An off-centre donor in a flat parabolic wire

The confinement has ω_x = 0.25. In effective atomic units and without spin, H = ½p² + 0.03125(x − 0.5)² − 1/r. Enclose E, the second level with even parity under y → −y, in the 2D continuum.

Bounds, including intermediate ones, are rounded outwards (lower ones down, upper ones up). Gaps and percentages come from the printed numbers.

Expanded, H = H₀ − 1/r with H₀ = ½p² + 0.03125x² − 0.03125x + 0.0078125. Its normal modes have Ω = 0.25 along x, and motion along y is free. So its spectrum in the sector starts at E₀ = 0.125.

Dropping the harmonic terms leaves the Coulomb level n = 3/2, so E ≥ −2/9. Giving 0.465p² to the attraction puts its level n = 3/2 at −(2/9)/0.93. Then H₀ − 0.465p² starts at 0.125·√0.07 ≥ 0.0330. Together, E ≥ −0.2060.

To prove E ≥ ε, show that H − ε has at most one negative eigenvalue. For a share t of the kinetic energy, write H − ε = [t(p² + λ²)/2 − 1/r] + W. The bracket is diagonal in the Sturmians, which are Coulomb functions with the common exponent λ and ⟨1/r⟩ = 1. Its entries are tλn − 1, with n = radial nodes + |m| + ½, so only the first few are negative. If W ≥ 0, then W ≥ WP(PWP)⁻¹PW for any projector P (Aronszajn), and with P on a few Sturmians that leaves a finite matrix.

Now P takes all Sturmians with n ≤ N. The upper bound is Rayleigh–Ritz's in the same shells, with its own λ, and both are checked in interval arithmetic.
N | functions | λ | t | lower | upper | gap/binding | seconds, given λ
3/2 | 3 | 0.95 | 0.52 | −0.149 | −0.095 | 0.21 | 0.01
5/2 | 6 | 0.75 | 0.717 | −0.1357 | −0.117 | 0.074 | 0.02
9/2 | 15 | 1.2 | 0.324 | −0.1309 | −0.1275 | 0.013 | 0.02
13/2 | 28 | 1 | 0.444 | −0.12923 | −0.12893 | 0.0012 | 0.02
19/2 | 55 | 1 | 0.444 | −0.129076 | −0.1290574 | 7.3e-5 | 0.03
27/2 | 105 | 1.5 | 0.213 | −0.12906373 | −0.12906322 | 2.0e-6 | 0.05
39/2 | 210 | 1.5 | 0.21 | −0.1290633841 | −0.1290633803 | 1.5e-8 | 0.08
The binding energy obeys 0.2540633803 ≤ E₀ − E ≤ 0.2540633841, and relative gaps use its lower end. The earlier lower bounds fall short of the best upper one by 37% (free atom) and 30% (shared kinetic energy). For a host like ZnO (mass 0.27, permittivity 8) the energy unit is 115 meV, so this level lies about 29.2 meV below E₀.

Keeping only the lowest angular momenta, at N = 19/2 and the same λ, with t searched afresh:
max abs(m) | its weight in ψ at N = 39/2 (uncertified) | lower | upper
0 | 0.6633 | −0.26 | −0.061
1 | 0.2523 | −0.1357 | −0.109
2 | 0.0727 | −0.1331 | −0.1229
3 | 0.0069 | −0.12994 | −0.1265
4 | 0.0040 | −0.12943 | −0.12842

The best Ritz function's moments (uncertified) are ⟨1/r⟩ ≈ 0.534, ⟨x²⟩ ≈ 2.97, ⟨y²⟩ ≈ 7.02 and ⟨x⟩ ≈ 1.19.

Other levels, bounded the same way:
sector | level | lower | upper | level − E ≥ | ≤
odd in y | 1 | −0.16275 | −0.16274 | −0.03369 | −0.03367
even in y | 1 | −1.98647 | −1.98645 | −1.85741 | −1.85738

Varying a factor on the confining frequencies:
factor | E₀ | binding at least | at most
0.3 | 0.0375 | 0.24570 | 0.24571
0.7 | 0.0875 | 0.25370 | 0.25371
1 | 0.125 | 0.25406 | 0.25407
1.4 | 0.175 | 0.25252 | 0.25254
So the binding energy isn't monotonic in it.